Weighted Anderson clusters for the spin-½ Heisenberg two-leg ladder

Each cell n ∈ ℤ has spins aₙ and bₙ of length ½ (ħ = 1), and

H = Σₙ [aₙ·aₙ₊₁ + bₙ·bₙ₊₁ + 2 aₙ·bₙ].

Bound the ground-state energy per cell, e, by sharing each coupling among its copies in a finite cluster, equally and then optimally.

Gaps and percentage ranges come from the printed, rounded bounds, and the ranges are rounded outwards (lower ends down, upper ends up).

If the translates of K add up to H, then e is at least K's lowest level. All bounds are verified and rounded outwards. On the consecutive sites a₁, b₁, a₂, b₂ (written a₁…b₂), equal shares give

K = a₁·a₂ + b₁·b₂ + a₁·b₁ + a₂·b₂.

For total spin 0, with a₁ + b₁ of length 0 or 1, the matrix is [[−3/2, −√3/2], [−√3/2, −1/2]]. The sectors of K begin at −2 for total spin 0 (2 multiplets), −1 for 1 (3) and 1 for 2 (1). So e ≥ −2.

On a₁…a₃, equal shares give

K = (1/2) (a₁·a₂ + a₂·a₃) + b₁·b₂ + a₁·b₁ + a₂·b₂.

The sectors of K begin at −1.837 for total spin ½ (5 multiplets), −0.860 for 3/2 (4) and 1 for 5/2 (1). So e ≥ −1.837.

The lowest multiplet has ⟨a₁·a₂⟩ = −0.36 and ⟨a₂·a₃⟩ = −0.26; ⟨a₁·b₁⟩ = −0.584 and ⟨a₂·b₂⟩ = −0.545. To first order, moving part of a positive coupling to a copy with a higher mean raises the level. Optimizing and rounding gives

K = 0.4 a₁·a₂ + 0.6 a₂·a₃ + b₁·b₂ + 0.5 a₁·b₁ + 1.5 a₂·b₂.

The sectors of K begin at −1.8172 for total spin ½, −1.142 for 3/2 and 1 for 5/2. So e ≥ −1.818. This cluster's −1.816 in the table below uses the shares before rounding.

Matrix-product states of bond dimension χ give e ≤ −1.569 (χ = 2), −1.7104 (χ = 4), −1.7186 (χ = 8) and −1.71869 (χ = 16 to 48). For 12 of the 22 clusters tried, picked by their results, the table has the lower bound with equal shares, that level's total spin, and the bound with optimized shares. A gap is the distance to −1.71869 as a fraction of |e| ≈ 1.71869.

cluster | spins | states | equal shares | total spin | gap | optimized | gap | time
a₁…b₂ | 4 | 16 | −2 | 0 | 16% | −2 | 16% | 0.01 s
a₁…a₃ | 5 | 32 | −1.837 | ½ | 6.9% | −1.816 | 5.7% | 0.02 s
b₁…a₄ | 6 | 64 | −1.746 | 1 | 1.6% | −1.745 | 1.5% | 0.02 s
a₁…a₄ | 7 | 128 | −1.777 | ½ | 3.4% | −1.739 | 1.2% | 0.04 s
a₁…b₄ | 8 | 256 | −1.800 | 0 | 4.7% | −1.734 | 0.89% | 0.09 s
a₁…a₅ | 9 | 512 | −1.759 | ½ | 2.3% | −1.7257 | 0.41% | 0.2 s
b₁…a₆ | 10 | 1024 | −1.7266 | 1 | 0.46% | −1.7227 | 0.23% | 0.3 s
a₁…a₆ | 11 | 2048 | −1.749 | ½ | 1.8% | −1.7214 | 0.16% | 0.7 s
a₁…b₆ | 12 | 4096 | −1.767 | 0 | 2.8% | −1.7207 | 0.12% | 2 s
a₁…a₇ | 13 | 8192 | −1.744 | ½ | 1.5% | −1.7200 | 0.076% | 3 s
a₁…b₇ | 14 | 16384 | −1.759 | 0 | 2.3% | −1.71962 | 0.054% | 13 s
b₁…a₈ | 14 | 16384 | −1.7228 | 1 | 0.24% | −1.71970 | 0.059% | 11 s

So −1.71962 ≤ e ≤ −1.71869. The lower bound comes from the row a₁…b₇, by a separate certificate that is not printed. Optimized, b₁…a₆ already beats the −1.7228 of 14 spins with equal shares. On a₁…a₆ optimizing gains 0.0276. With the rest kept equal, reweighting aₙ·aₙ₊₁ and bₙ·bₙ₊₁ alone recovers 4% of the unrounded gain; aₙ·bₙ alone, 64% (separate gains need not add up).

On a₁…b₇, the rounded shares below, listed from left to right, prove e ≥ −1.7248. This cluster's −1.71962 in the table above uses the shares before rounding. At the optimum, some state of the lowest level gives all copies of a term one mean. The means are uncertified.

term | copies' means at equal shares | new shares | common mean at the optimum | trial state
aₙ·aₙ₊₁ | −0.27, −0.25, −0.25, −0.25, −0.25, −0.27 | 0.05, 0.18, 0.27, 0.27, 0.18, 0.05 | −0.224 | −0.221
bₙ·bₙ₊₁ | −0.27, −0.25, −0.25, −0.25, −0.25, −0.27 | 0.05, 0.18, 0.27, 0.27, 0.18, 0.05 | −0.224 | −0.221
aₙ·bₙ | −0.67, −0.60, −0.61, −0.60, −0.61, −0.60, −0.67 | −0.01, 0.21, 0.49, 0.61, 0.49, 0.22, −0.01 | −0.636 | −0.638

The classical energy is −1, so fluctuations deepen it by 71.8 to 72.0%. Linear spin-wave theory gives −1.5386, above [−1.71962, −1.71869].

With coupling J on aₙ·bₙ, the cluster a₁…a₃ has these rounded best shares. The upper bounds use χ ≤ 16.

J | equal-share bound | shares of aₙ·aₙ₊₁ | aₙ·bₙ | e ≥ | e ≤
0.5 | −1.282 | 0.5, 0.5 | 0.15, 0.35 | −1.281 | −0.968
1 | −1.390 | 0.45, 0.55 | 0.3, 0.7 | −1.385 | −1.156
3 | −2.462 | 0.25, 0.75 | 0.5, 2.5 | −2.436 | −2.392
4 | −3.153 | 0.25, 0.75 | 0.5, 3.5 | −3.128 | −3.104